Band minimum with Rashba spin–orbit coupling, in a square lattice with plane group p4

A spin-½ particle in the infinite plane has H = p² + p₁σy − p₂σx + V, where p₁ and p₂ are the components of −i∇ along ∇x and across it (on the side of ∇y), and

V = −0.2 C₁ + 0.3 C₂ + 0.05 C₃
C₁ = cos x + cos y
C₂ = cos x cos y
C₃ = cos(2x + y) + cos(x − 2y)

Lengths are in units of a/2π and energies of (2πħ/a)²/2m, for a square of side a. Reciprocal vectors G = (h, j) have integer entries, and |G|² = h² + j². Bound its least energy E₁ over all Bloch vectors.

Bounds are rounded outwards (lower ones down, upper ones up), and squared distances are rounded up. Percentages come from the printed numbers.

Term by term V ≥ −(0.2×2 + 0.3×1 + 0.05×2) = −0.8, and subdividing the cell proves V ≥ v = −0.32. First bound E₀, the least energy of p² + V, whose eigenfunction is positive and so fully symmetric.

function | t = p² | mean square
f₁ = 1 | 0 | 1
f₂ = cos x + cos y | 1 | 1
f₃ = cos x cos y | 2 | 1/4
f₄ = cos 2x + cos 2y | 4 | 1
f₅ = cos(2x + y) + cos(x − 2y) | 5 | 1
f₆ = cos(2x − y) + cos(x + 2y) | 5 | 1
f₇ = cos 2x cos 2y | 8 | 1/4
f₈ = cos(3x + y) + cos(x − 3y) | 10 | 1

C₁f₁ = f₂
C₂f₁ = f₃
C₃f₁ = f₅
Vf₁ = −0.2 f₂ + 0.3 f₃ + 0.05 f₅
C₁f₂ = f₁ + 2 f₃ + (1/2) f₄
C₂f₂ = (1/2) f₂ + (1/4) f₅ + (1/4) f₆
C₃f₂ = f₃ + (1/2) f₄ + f₇ + (1/2) f₈
Vf₂ = −0.2 f₁ + 0.15 f₂ − 0.35 f₃ − 0.075 f₄ + 0.075 f₅ + 0.075 f₆ + 0.05 f₇ + 0.025 f₈

Orthogonal to f₁ and f₂, p² + V ≥ t + v ≥ 2 − 0.32 = 1.68. So E = −0.044 is a lower bound if the Schur complement of p² + V − E on f₁ and f₂ is nonnegative. Each other function lowers that by at most the product of its couplings over t + v − E, which leaves [[a, b], [b, c]], with
a = 0.044 − 0.0225/1.724 − 0.0025/4.724 ≥ 0.0304
c = 1.194 − 0.030625/1.724 − 0.005625/3.724 − 0.01125/4.724 − 0.000625/7.724 − 0.000625/9.724 ≥ 1.1721
|b| = |−0.2 + 0.02625/1.724 − 0.00375/4.724| ≤ 0.1856
As a > 0 and ac ≥ b², E₀ ≥ −0.044. From above, f₁ + u f₂ has energy (−0.4 u + 1.15 u²)/(1 + u²), and u = 0.17 gives E₀ ≤ −0.033. More functions give −0.0419 ≤ E₀ ≤ −0.0418.

Without V the least energy is min [p² − |p|] = −0.25, so E₁ ≥ −0.570. Multiplying the minimizing spinor plane wave by that eigenfunction gives E₁ ≤ E₀ − 0.25 ≤ −0.291. Completing squares, H = (p₁ + 0.5σy)² + (p₂ − 0.5σx)² − 0.5 + V. A gauge field, even a matrix one, can't bring the kinetic energy below that of the spinor's modulus, so this diamagnetic inequality gives E₁ ≥ E₀ − 0.5 ≥ −0.542. Or give a share s of p² to the spin terms and the rest to V, and add the two parts' least energies. These rows include the best of s = 0.1, 0.2, …, 0.9:

s | spin part ≥ | lattice part ≥ | E₁ ≥
0.7 | −0.358 | −0.093 | −0.451
0.9 | −0.278 | −0.144 | −0.422

V's symmetries, with the spin turned to match, and time reversal leave 1/4 of the zone, a triangle with corners Γ = (0, 0), M = (1/2, 1/2) and M′ = (1/2, −1/2). Keep 74 spinor waves, and use H ≥ p² − |p| − 0.32 on the rest, with |p| ≥ |G| − max |k|, in a Schur complement at energy 0.5, to get a lower matrix. Cut the domain into cells, and let μ be the lower matrix's least eigenvalue at k, which is at most the lowest band there. For any point c, μ − |k − c|² is concave in k, so its least value at the corners bounds the whole cell. With rounded entries, eight triangles give E₁ ≥ −0.347:

corners | μ there | c | squared distance to c | least difference
Γ, (1/4, 1/4), (1/2, 0) | −0.117, −0.308, −0.306 | (0.37, 0.13) | 0.154, 0.029, 0.034 | −0.340
Γ, (1/2, 0), (1/4, −1/4) | −0.117, −0.306, −0.308 | (0.37, −0.13) | 0.154, 0.034, 0.029 | −0.340
(1/4, −1/4), (1/2, −1/4), (3/8, −3/8) | −0.308, −0.336, −0.336 | (0.43, −0.31) | 0.036, 0.009, 0.008 | −0.345
(1/4, −1/4), (1/2, 0), (1/2, −1/4) | −0.308, −0.306, −0.336 | (0.43, −0.19) | 0.036, 0.041, 0.009 | −0.347
(1/4, 1/4), (3/8, 3/8), (1/2, 1/4) | −0.308, −0.336, −0.336 | (0.43, 0.31) | 0.036, 0.008, 0.009 | −0.345
(1/4, 1/4), (1/2, 1/4), (1/2, 0) | −0.308, −0.336, −0.306 | (0.43, 0.19) | 0.036, 0.009, 0.041 | −0.347
(3/8, −3/8), (1/2, −1/4), M′ | −0.336, −0.336, −0.320 | (0.47, −0.34) | 0.011, 0.009, 0.027 | −0.347
(3/8, 3/8), M, (1/2, 1/4) | −0.336, −0.320, −0.336 | (0.47, 0.34) | 0.011, 0.027, 0.009 | −0.347

Ritz's value at (1/2, −5/16), found by the bisection below, gives E₁ ≤ −0.337463. The slack is the distance to the best upper bound, as a share of E₀ − E₁ ≈ 0.296. Now bisect the worst cell repeatedly, each half keeping its parent's bound if that is better. Here the corner values and distances aren't rounded.

method | E₁ ≥ | slack | time
diamagnetic | −0.542 | 69% | –
sharing, s = 0.9 | −0.422 | 29% | –
one triangle | −0.570 | 79% | 6 ms
eight triangles | −0.3454 | 2.7% | 52 ms
30 triangles | −0.33835 | 0.30% | 0.2 s
120 triangles | −0.337476 | 0.0044% | 0.6 s

So −0.337476 ≤ E₁ ≤ −0.337463. At Γ the band is at least −0.117, so the minimum isn't there. The spin terms gain between 1.18 and 1.19 times what they do without V. At other couplings:

spin–orbit terms times | E₀ − E₁ | without V | a near-best k
0.5 | [0.067, 0.068] | 0.063 | (0.18, 0.18)
1 | [0.295, 0.296] | 0.250 | (0.50, −0.31)
1.5 | [0.636, 0.638] | 0.563 | (0.50, 0.44)